Bounds on the spread of a 4π hole in BrF

BrF has a bond of 1.77 Å, with z pointing from Br to F. Ĥ is the Coulomb Hamiltonian of 10 electrons (34 more are frozen) in 8 orbitals: 4π⁴ 10σ² 5π⁴ of Hartree–Fock (RHF) in cc-pVTZ, and the span of their 3 most occupied MP2 natural virtuals. Its rounded integrals define a finite-basis problem, not the continuum one. Energies are in eV, with totals counted from E(RHF) = −2671.865 Eh. The Fock levels are 4π −18.80 (91% on F), 10σ −17.95 (63% on F), 5π −12.32 (91% on Br), 11σ 6.69 (67% on Br) and 6π 29.28. Percentages are uncertified weights of orbitals on atoms and, below, of vectors in excitations i → a of the RHF determinant (only the largest are listed).

ψ is the lowest of 326 ¹A₁ states (in C₂v). An electron is suddenly removed from 4π. Bound the probability F(t) that the ion is left less than t above ψ, from k Lanczos steps on the normalized hole state. Their diagonal and off-diagonal elements a_k and b_k are fixed by its first 2k energy moments (ψ comes from an untimed, verified diagonalization). Bounds are rounded outwards. Widths are taken from the printed bounds; other table entries, intermediate steps and diagnostics use unrounded values.

The 4π spin orbital has occupation 0.9937, and its hole spreads over 602 ²B₂ states with mean a₁ = 19.577, against Koopmans' 18.80. The variance, b₁² = 10.956², is 38% 4π² → 6π, 32% 4π 10σ → 11σ and 18% 4π 5π → 6π. By Cantelli, F(8) ≤ 10.956²/(10.956² + 11.577²) ≈ 0.473 and F(44) ≥ 24.423²/(10.956² + 24.423²) ≈ 0.832.

With a₂ = 60.177 and b₂ = 21.449, the orthonormal polynomials at t = 26 are p₁ = 6.423/10.956 = 0.5863 and p₂ = (−34.177×0.5863 − 10.956)/21.449 = −1.4450. So a line at 26 can hold at most 1/(1 + 0.5863² + 1.4450²) ≈ 0.292. It does so when the Lanczos matrix is extended to 3×3 with the diagonal element 26 − 21.449×0.5863/(−1.4450) ≈ 34.7, which gives the rounded weights 0.6784 at 14.4, 0.2914 at 26 and 0.0302 at 74.1. By the Chebyshev–Markov–Stieltjes inequalities, its weight below t, without and with that line, encloses the true one: F(26) is in [0.678, 0.970]. No gap is needed.

The chain goes on with (a, b) = (85.1, 36.6), (96.7, 46.6), …, and 32 steps take 9 ms. The table bounds F(t), and its last row the most that any cell of a fine partition of the energy axis can hold:
t | k = 1 | k = 2 | k = 4 | k = 8 | k = 16 | k = 32
8 | [0, 0.473] | [0, 0.158] | [0, 0.021] | [0, 0.002] | [0, 0.001] | [0, 0.001]
14 | [0, 0.795] | [0, 0.625] | [0, 0.299] | [0, 0.080] | [0.011, 0.014] | [0.012, 0.013]
17 | [0, 0.948] | [0, 0.947] | [0.088, 0.919] | [0.432, 0.892] | [0.875, 0.883] | [0.882, 0.883]
20 | [0.001, 1] | [0.218, 0.964] | [0.663, 0.925] | [0.806, 0.899] | [0.881, 0.883] | [0.882, 0.883]
23 | [0.088, 1] | [0.513, 0.968] | [0.798, 0.930] | [0.847, 0.908] | [0.882, 0.884] | [0.882, 0.883]
26 | [0.255, 1] | [0.678, 0.970] | [0.842, 0.935] | [0.862, 0.918] | [0.882, 0.887] | [0.883, 0.884]
32 | [0.562, 1] | [0.815, 0.975] | [0.874, 0.949] | [0.879, 0.942] | [0.886, 0.925] | [0.899, 0.901]
44 | [0.832, 1] | [0.894, 0.988] | [0.900, 0.983] | [0.923, 0.966] | [0.940, 0.955] | [0.942, 0.950]
any one line | ≤ 1 | ≤ 0.96 | ≤ 0.92 | ≤ 0.89 | ≤ 0.88 | ≤ 0.88

Diagonalization (uncertified) finds the main lines 0.87 at 16.16 (87% 4π hole), 0.017 at 29.40 (81% 10σ 5π → 11σ), 0.041 at 34.31 (64% 4π 10σ → 11σ) and 0.021 at 60.30 (49% 4π² → 6π). By k = 32, at least 12% of the 4π hole is provably outside its strongest line.

For each hole, the same bounds on F at a window's two ends bound the weight in it:
hole | occupation | a₁ | b₁ | k | heaviest Ritz line | window | weight in it
4π | 0.994 | 19.58 | 10.96 | 32 | 0.870 at 16.16 | 14 to 18 | [0.869, 0.871]
10σ | 0.980 | 19.15 | 7.25 | 32 | 0.946 at 17.72 | 16 to 20 | [0.948, 0.949]
5π | 0.998 | 12.40 | 4.07 | 32 | 0.966 at 11.89 | 10 to 14 | [0.965, 0.967]